27 free fermions in a dodecomino

· A B C ·
D E F G H
I J K · ·
L · · · ·

A to L are unit squares. Spinless fermions fill the lowest 27 levels λₙ of the continuum −∇² in their union, which has hard walls. Bound each level and the total energy. Which level is sin πx sin πy?

Bounds are rounded outwards (lower ones down, upper ones up). Gaps and percentages come from the printed bounds.

With area 12, the Li–Yau bound on the sum is 2π×27²/12 ≥ 381.7. Cutting the region into rectangles, and freeing each side that isn't entirely wall, lowers every level. A rectangle's levels are π² times the sum of (half-waves/length)² along x and y:

piece | size | hard on | levels/π²
ABEFJK | 2×3 | bottom, top | 0 + (1/3)² = 1/9; (1/2)² + (1/3)² = 13/36; 0 + (2/3)² = 4/9; (1/2)² + (2/3)² = 25/36; 0 + 1 = 1; 1 + (1/3)² = 10/9; (1/2)² + 1 = 5/4; 1 + (2/3)² = 13/9; 0 + (4/3)² = 16/9; 1 + 1 = 2; (1/2)² + (4/3)² = 73/36; (3/2)² + (1/3)² = 85/36; (3/2)² + (2/3)² = 97/36; 0 + (5/3)² = 25/9; 1 + (4/3)² = 25/9; too high: (1/2)² + (5/3)² = 109/36
CG | 1×2 | bottom, top | 0 + (1/2)² = 1/4; 0 + 1 = 1; 1 + (1/2)² = 5/4; 1 + 1 = 2; 0 + (3/2)² = 9/4; too high: 1 + (3/2)² = 13/4
DIL | 1×3 | left, bottom, top | (1/2)² + (1/3)² = 13/36; (1/2)² + (2/3)² = 25/36; (1/2)² + 1 = 5/4; (1/2)² + (4/3)² = 73/36; (3/2)² + (1/3)² = 85/36; (3/2)² + (2/3)² = 97/36; too high: (1/2)² + (5/3)² = 109/36
H | 1×1 | right, bottom, top | (1/2)² + 1 = 5/4; too high: (3/2)² + 1 = 13/4

Hard partitions raise every level:

piece | size | levels/π²
ABEFJK | 2×3 | (1/2)² + (1/3)² = 13/36; (1/2)² + (2/3)² = 25/36; 1 + (1/3)² = 10/9; (1/2)² + 1 = 5/4; 1 + (2/3)² = 13/9; 1 + 1 = 2; (1/2)² + (4/3)² = 73/36; (3/2)² + (1/3)² = 85/36; (3/2)² + (2/3)² = 97/36; 1 + (4/3)² = 25/9; (1/2)² + (5/3)² = 109/36; (3/2)² + 1 = 13/4; 1 + (5/3)² = 34/9; (3/2)² + (4/3)² = 145/36; 2² + (1/3)² = 37/9; (1/2)² + 2² = 17/4; too high: 2² + (2/3)² = 40/9
C | 1×1 | 1 + 1 = 2; too high: 1 + 2² = 5
DIL | 1×3 | 1 + (1/3)² = 10/9; 1 + (2/3)² = 13/9; 1 + 1 = 2; 1 + (4/3)² = 25/9; 1 + (5/3)² = 34/9; 2² + (1/3)² = 37/9; too high: 2² + (2/3)² = 40/9
GH | 2×1 | (1/2)² + 1 = 5/4; 1 + 1 = 2; (3/2)² + 1 = 13/4; (1/2)² + 2² = 17/4; too high: 1 + 2² = 5

Crouzeix–Raviart levels μₙ on triangles of diameter at most h give 1/λₙ ≤ 1/μₙ + (0.1893h)² (Liu). This proves λ₃₄ ≥ 43.8, which lets the Lehmann–Goerisch method turn 33 piecewise polynomial Ritz functions into lower bounds. Level by level, there are four lower bounds and two upper ones:

n | ≥ cut | ≥ enclosing 5×4 box | ≥ Liu | ≥ Lehmann | ≤ Ritz | ≤ partitioned
1 | 1.09 | 1.01 | 2.28 | 2.2922 | 2.2923 | 3.57
2 | 2.46 | 2.19 | 4.20 | 4.2212 | 4.2213 | 6.86
3 | 3.56 | 2.86 | 6.48 | 6.5175 | 6.5176 | 10.97
4 | 3.56 | 4.04 | 6.85 | 6.8885 | 6.8886 | 10.97
5 | 4.38 | 4.16 | 9.57 | 9.6541 | 9.6543 | 12.34
6 | 6.85 | 5.94 | 10.63 | 10.6965 | 10.6966 | 12.34
7 | 6.85 | 6.02 | 11.26 | 11.3481 | 11.3482 | 14.26
8 | 9.86 | 6.93 | 12.86 | 12.9418 | 12.9419 | 14.26
9 | 9.86 | 7.13 | 13.56 | 13.6487 | 13.6488 | 19.74
10 | 10.96 | 8.78 | 14.82 | 14.9265 | 14.9266 | 19.74
11 | 12.33 | 9.10 | 16.30 | 16.4173 | 16.4174 | 19.74
12 | 12.33 | 10.26 | 18.54 | 18.7201 | 18.7203 | 19.74
13 | 12.33 | 10.48 | 19.05 | 19.2399 | 19.2401 | 20.02
14 | 12.33 | 11.44 | 19.60 | 19.7392 | 19.7393 | 23.31
15 | 14.25 | 11.86 | 20.94 | 21.1442 | 21.1443 | 26.60
16 | 17.54 | 12.33 | 22.64 | 22.9046 | 22.9047 | 27.42
17 | 19.73 | 13.42 | 24.27 | 24.5234 | 24.5236 | 27.42
18 | 19.73 | 14.82 | 25.13 | 25.4338 | 25.4340 | 29.89
19 | 20.01 | 15.42 | 26.29 | 26.5852 | 26.5855 | 32.08
20 | 20.01 | 15.81 | 27.71 | 28.0510 | 28.0515 | 32.08
21 | 22.20 | 16.18 | 28.95 | 29.3643 | 29.3646 | 37.29
22 | 23.30 | 16.67 | 29.48 | 29.8898 | 29.8902 | 37.29
23 | 23.30 | 17.00 | 31.43 | 31.8395 | 31.8404 | 39.76
24 | 26.59 | 18.97 | 32.56 | 32.9991 | 33.0001 | 40.58
25 | 26.59 | 19.73 | 33.89 | 34.4047 | 34.4060 | 40.58
26 | 27.41 | 19.76 | 35.23 | 35.7937 | 35.7958 | 41.95
27 | 27.41 | 19.96 | 36.46 | 37.0822 | 37.0854 | 41.95

Below, bracketing sums the cut and partitioned columns, and the finer Liu row and the last row sum theirs. The other rows are separate runs. Rows with a polynomial degree use Lehmann–Goerisch and Ritz, on meshes that are plain or graded towards the re-entrant corners. Liu's totals are compared with the last upper bound.

method | size | total ≥ | total ≤ | gap/upper | time
bracketing | 4 and 4 pieces | 396 | 663 | 40% | –
Liu, h = 0.35 | 540 edges | 467.2 | – | 15% | 70 ms
Liu, h = 0.088 | 9072 edges | 540.9 | – | 1.2% | 1.9 s
degree 2 | 157 functions | no bound, as Ritz value 33 is 47.78 | 580.0 | – | 20 ms
degree 3 | 379 functions | 506 | 550 | 8.0% | 60 ms
degree 3, graded | 787 functions | 522 | 549 | 4.9% | 0.1 s
degree 5, graded | 3431 functions | 547.267 | 547.280 | 0.0024% | 0.5 s

The function sin πx sin πy vanishes on every grid line, so 2π² = 19.739… is an exact level. Only the enclosure of λ₁₄ contains it, so it is that level, and simple. It has 12 nodal domains, where Courant's theorem allows 14.